Driven two-photon Jaynes–Cummings model with a Stark term and a Kerr term: which of two sectors lies lower

A doublet (σz = ±1, σ₊ = σ₋† = |↑⟩⟨↓|) couples to an untruncated oscillator a. In units of a's quantum,
H = a†a + 0.25σz + 0.1σz a†a + 0.02a†²a² + 0.4(a²σ₊ + a†²σ₋) + (σ₊ + σ₋).
E₁ is the lowest energy among the states that H connects to |0,↓⟩ (no quanta), and E₂ the same for |1,↓⟩. Enclose E₂ − E₁.

Bounds are rounded outwards (lower ones down, upper ones up), and pivots are rounded down. Gaps come from the printed numbers.

First sector. a²σ₊ annihilates |0,↓⟩, and σ₊ and a†²σ₋ alternately generate |0,↓⟩, |0,↑⟩, |2,↓⟩, |2,↑⟩, |4,↓⟩, …. In this chain d(n) = ⟨n|H|n⟩ and β(n) = ⟨n−1|H|n⟩², counting sites from 0.
|2j,↓⟩: d(2j) = 2j − 0.25 − 0.1(2j) + 0.02(2j)(2j−1) = 0.08j² + 1.76j − 0.25, β(2j) = 0.16(2j)(2j−1).
|2j,↑⟩: d(2j+1) = 2j + 0.25 + 0.1(2j) + 0.02(2j)(2j−1) = 0.08j² + 2.16j + 0.25, β(2j+1) = 1.
Thus d = −0.25, 0.25, 1.59, 2.49, 3.59, 4.89, 5.75, 7.45, … and β = 0, 1, 0.32, 1, 1.92, 1, 4.8, 1, ….

Second sector. a²σ₊ annihilates |1,↓⟩, and σ₊ and a†²σ₋ alternately generate |1,↓⟩, |1,↑⟩, |3,↓⟩, |3,↑⟩, |5,↓⟩, ….
|2j+1,↓⟩: d(2j) = (2j+1) − 0.25 − 0.1(2j+1) + 0.02(2j+1)(2j) = 0.08j² + 1.84j + 0.65, β(2j) = 0.16(2j+1)(2j).
|2j+1,↑⟩: d(2j+1) = (2j+1) + 0.25 + 0.1(2j+1) + 0.02(2j+1)(2j) = 0.08j² + 2.24j + 1.35, β(2j+1) = 1.
Thus d = 0.65, 1.35, 2.57, 3.67, 4.65, 6.15, 6.89, 8.79, … and β = 0, 1, 0.96, 1, 3.2, 1, 6.72, 1, ….

In the first sector, ψ = (20, −17, 4, −1) has Σψ² = 706 and Σdψ² = −100 + 72.25 + 25.44 + 2.49 = 0.18, and the links subtract 2(340√1 + 68√0.32 + 4√1) ≥ 764.93, so ⟨H⟩ ≤ (0.18 − 764.93)/706 ≤ −1.083. For any weight q > 0, a link can lower the energy by at most qψ(n)² + (β/q)ψ(n−1)², by a completed square. So H ≥ diag R, with R(n) = d(n) − q(n) − β(n+1)/q(n+1) and q(0) = 0. In the second sector, q(2j) = 0.8(2j+1) and q(2j+1) = 2.5 give, for n ≥ 1,
R(2j) = 0.08j² + 1.84j + 0.65 − 0.8(2j+1) − 0.4 = 0.08j² + 0.24j − 0.55,
R(2j+1) = 0.08j² + 2.24j + 1.35 − 2.5 − 0.2(2j+2) = 0.08j² + 1.84j − 1.55.
Beyond site 3, R(n) ≥ R(4) = 0.25 ≥ x = −0.209, so there the pivots of H − x, eliminated inwards by p(n) = d(n) − x − β(n+1)/p(n+1), are at least q(n). From q(4) = 4, rounding down:
p(3): 3.879 − 3.2/4 → 3.079
p(2): 2.779 − 1/3.079 → 2.454
p(1): 1.559 − 0.96/2.454 → 1.167
p(0): 0.859 − 1/1.167 → 0.002
All are positive, so E₂ ≥ −0.209 > −1.083 ≥ E₁.

Conversely, for E₂, ψ = (20, −17, 7, −2) has Σψ² = 742 and Σdψ² = 260 + 390.15 + 125.93 + 14.68 = 790.76, and the links subtract 2(340√1 + 119√0.96 + 14√1) ≥ 941.19, so ⟨H⟩ ≤ (790.76 − 941.19)/742 ≤ −0.202. For E₁, q(2j) = 2j and q(2j+1) = 2.5 give
R(2j) = 0.08j² + 1.76j − 0.25 − 2j − 0.4 = 0.08j² − 0.24j − 0.65,
R(2j+1) = 0.08j² + 2.16j + 0.25 − 2.5 − 0.16(2j+1) = 0.08j² + 1.84j − 2.41.
Beyond site 3, R(n) ≥ R(4) = −0.81 ≥ x = −1.086, and from q(4) = 4:
p(3): 3.576 − 1.92/4 → 3.096
p(2): 2.676 − 1/3.096 → 2.353
p(1): 1.336 − 0.32/2.353 → 1.2
p(0): 0.836 − 1/1.2 → 0.002
Hence 0.874 ≤ E₂ − E₁ ≤ −0.202 + 1.086 = 0.884.

With more digits, and the two gaps' sum relative to the splitting of about 0.878:
last site kept | E₁ | E₂ | both gaps/splitting | decided | time
1 | [−1.095, −1.030] | [−0.23, −0.05] | 0.28 | yes | 5 ms
2 | [−1.0864, −1.0778] | [−0.213, −0.189] | 0.037 | yes | 3 ms
3 | [−1.08447, −1.08347] | [−0.2076, −0.2034] | 0.0059 | yes | 4 ms
4 | [−1.084393, −1.084302] | [−0.20702, −0.20665] | 5.3e-4 | yes | 4 ms
5 | [−1.0843436, −1.0843378] | [−0.206818, −0.206784] | 4.5e-5 | yes | 5 ms
So 0.877519 ≤ E₂ − E₁ ≤ 0.877560 from the last row, against 0.9 without the coupling. The last row's upper states have ⟨a†a⟩ ≈ 0.0516 and ⟨σz⟩ ≈ −0.196, against ⟨a†a⟩ ≈ 1.14 and ⟨σz⟩ ≈ −0.200 (uncertified).

With the couplings scaled by λ:
λ | E₂ − E₁
0.25 | [0.922, 0.923]
0.5 | [0.933, 0.934]
0.75 | [0.916, 0.917]
1 | [0.877, 0.878]
1.25 | [0.822, 0.823]
1.5 | [0.752, 0.753]
2 | [0.565, 0.566]